Smearing bounds for a quantum plasma of two species

Point charges Z fill space on a rigid background of charge density −3/(4πr_s³), with Coulomb forces, in Hartree units. We bound the ground-state energy per particle, ε, at r_s = 0.15, 0.4, 2 and 30.

Species | Fixed share | Z | Mass | Statistics
A | 0.2 | 3 | 1 | Fermi, four flavours
B | 0.8 | 4 | 2 | Bose

Bounds are rounded outwards (lower ones down, upper ones up) unless marked ≈, and each species' trial energy is rounded up. Gaps come from the printed numbers.

Following Lieb and Narnhofer, smear each charge over a radius R, with a share Q(y) of it within yR. By Newton's theorem that lowers the repulsion, and with the self-energies Z²α/R added the electrostatic energy is positive. Here α = (1 + ∫₀¹Q²/y² dy)/2. The background costs ZβR²/(2r_s³) more, with β = ∫₀¹y² dQ. The best R = r_s∛(Zα/β) bounds the potential energy by −cZ^(5/3)/r_s, where c = (3/2)∛(α²β).

(a) The density ∝ y²(1 + 5y²)(1 − y⁵) has Q = (84/167)y⁵ + (300/167)y⁷ − (42/167)y¹⁰ − (175/167)y¹², so Q²/y² = (7056/27889)y⁸ + (50400/27889)y¹⁰ + (90000/27889)y¹² − (7056/27889)y¹³ − (54600/27889)y¹⁵ − (105000/27889)y¹⁷ + (1764/27889)y¹⁸ + (14700/27889)y²⁰ + (30625/27889)y²². Then 2α = 1 + 784/27889 + 50400/306779 + 90000/362557 − 504/27889 − 6825/55778 − 17500/83667 + 1764/529891 + 700/27889 + 30625/641447 = 12205401775/10456868994, and β = 60/167 + 700/501 − 35/167 − 150/167 = 325/501. So ∛(α/β) = 0.9654 and c ≤ 0.9069.

(b) The density ∝ y²(1 + 4y²) has Q = (7/27)y⁵ + (20/27)y⁷, so Q²/y² = (49/729)y⁸ + (280/729)y¹⁰ + (400/729)y¹². Then 2α = 1 + 49/6561 + 280/8019 + 400/9477 = 1017590/938223, and β = 5/27 + 140/243 = 185/243. So ∛(α/β) = 0.8931 and c ≤ 0.9109.

(c) The density ∝ y³(1 + 5y)(1 − y)² has Q = (84/13)y⁶ + (216/13)y⁷ − (567/13)y⁸ + (280/13)y⁹, so Q²/y² = (7056/169)y¹⁰ + (36288/169)y¹¹ − (48600/169)y¹² − (197904/169)y¹³ + (442449/169)y¹⁴ − (317520/169)y¹⁵ + (78400/169)y¹⁶. Then 2α = 1 + 7056/1859 + 3024/169 − 48600/2197 − 14136/169 + 147483/845 − 19845/169 + 78400/2873 = 2714913/2054195, and β = 63/13 + 168/13 − 2268/65 + 2520/143 = 357/715. So ∛(α/β) = 1.098 and c ≤ 0.9029.

The uniform ball has α = β = 3/5 and c = 9/10, the best of these. Here ⟨Z^(5/3)⟩ = 0.2 × 6.24025 + 0.8 × 10.0794 = 9.31157, which one radius for all would raise to ∛(⟨Z²⟩²⟨Z⟩) = ∛(14.6² × 3.8) = 9.32173. Ideal Fermi seas bound the kinetic energy by (0.2 × 0.0977583)/r_s² ≈ 0.0195517/r_s². From above, fermions take the best of a Fermi sea, a polarized one and a polarized determinant of Gaussians on a bcc lattice while bosons take a Bogoliubov state or a bcc crystal of Gaussians. The species are either mixed but independent, or apart in neutral domains, and the table has each one's energy per particle.

r_s | 0.15 | 0.4 | 2 | 30
ε ≥, uniform balls of one radius | −55.07 | −20.86 | −4.190 | −0.2797
ε ≥, (a) | −55.43 | −20.99 | −4.218 | −0.2815
ε ≥, (b) | −55.68 | −21.09 | −4.237 | −0.2828
ε ≥, (c) | −55.19 | −20.90 | −4.199 | −0.2803
ε ≥, uniform balls with R ∝ ∛Z | −55.01 | −20.83 | −4.186 | −0.2794
A mixed | −3.83 (sea) | −3.50 (crystal) | −1.145 (crystal) | −0.0944 (crystal)
B mixed | −23.97 (crystal) | −13.63 (crystal) | −3.572 (crystal) | −0.2723 (crystal)
ε ≤, mixed | −19.94 | −11.60 | −3.086 | −0.2367
A apart | −0.25 (sea) | −3.73 (polarized) | −1.876 (crystal) | −0.1705 (crystal)
B apart | −24.44 (crystal) | −14.19 (crystal) | −3.763 (crystal) | −0.2881 (crystal)
ε ≤, apart | −19.60 | −12.09 | −3.385 | −0.2645
best gap/(0.9⟨Z^(5/3)⟩/r_s) | 63% | 42% | 19% | 5.3%